Exactly solvable pieces for the spin-3/2 Heisenberg model on the simple cubic lattice

Spins 3/2 sit on the infinite simple cubic lattice. Its 3D cell has one site (A), and A(1,0,0) is A shifted by (1,0,0) cells. Each cell's three bonds are equivalent, with J = 1: A–A(1,0,0), A–A(0,1,0), A–A(0,0,1).
H = Σ J Sᵢ·Sⱼ counts each bond once, with ħ = 1. Bound the ground-state energy per site, e.

Decimal bounds are rounded outwards (lower ones down, upper ones up). Gaps and percentages come from the printed numbers.

Let c be the mean of ⟨S·S⟩ over the bonds. There are 3 bonds per site, so e = 3c. An operator inequality on a small piece, averaged over its symmetry copies, constrains c in any state. Minimizing e under such constraints gives a lower bound. A piece's sites are numbered as listed, and a sum of spins shares its letter with its quantum number.

Single bonds allow −15/4 ≤ c ≤ 9/4, so e ≥ −45/4, with the optimum c = −15/4.

Stars.
(a) On the six-arm star {A, A(1,0,0), A(−1,0,0), A(0,1,0), A(0,−1,0), A(0,0,1), A(0,0,−1)}, K = S₂+…+S₇ and T = S₁+K give S₁·K = (1/2)T(T+1) − (1/2)K(K+1) − 15/8, with minimum −15 at (K, T) = (9, 15/2) (next −27/2 at (8, 13/2), then −12 at (7, 11/2)). Its six bonds give 6c ≥ −15, which the last optimum's −45/2 violates.
By (a), e = (1/2)(6c) ≥ −15/2, now at c = −5/2.

Complete multipartite pieces.
(b) On the square {A, A(1,1,0), A(1,0,0), A(0,1,0)} (opposite corners first), K = S₁+S₂, L = S₃+S₄ and T = K+L give K·L = (1/2)T(T+1) − (1/2)L(L+1) − (1/2)K(K+1), with minimum −12 at (K, L, T) = (3, 3, 0) (next −11 at (3, 3, 1)). Its four bonds give 4c ≥ −12, which the last optimum's −10 satisfies.
They gain nothing, as c = −5/2 still satisfies the one inequality kept for these pieces.

Trial states give upper bounds.
Put A up, reversing with each step along the first, second or third axis. Then 3 of 3 bonds are antiparallel, so c = −9/4 and e ≤ −27/4 = −6.75.
On each antiparallel bond, with i up and j down, now apply exp(−2iθ SˣᵢSʸⱼ), and write s = sin θ, u = cos θ. These gates commute, and a partner of spin S shortens a site's mean spin by u^(2S). Summing 2S over a site's partners gives m = 18. With g = uᵐ⁻¹, a gated bond's ⟨S·S⟩ is multiplied by gᵢgⱼ + s(gᵢ + gⱼ):
  c = −(9/4)u³⁴ − (9/2)su¹⁷
At s = 0.06, c ≈ −2.37804 and e ≤ −7.1341.

Each row keeps the pieces above it, except in the last column. Gaps run from the exact fractions above to the −7.1341 of the gated state, relative to its magnitude.
pieces added | inequalities kept for these pieces (the strongest for each left side) | e ≥ | gap | e ≥ from these and single bonds
single bonds | 2 | −11.2500 | 58% | −11.2500
stars | 1 | −7.5000 | 5.1% | −7.5000
complete multipartite pieces | 1 | −7.5000 | 5.1% | −9.0000
The last column also rests on:
  for complete multipartite pieces, e = (3/4)(4c) ≥ −9

So −7.5000 ≤ e ≤ −7.1341.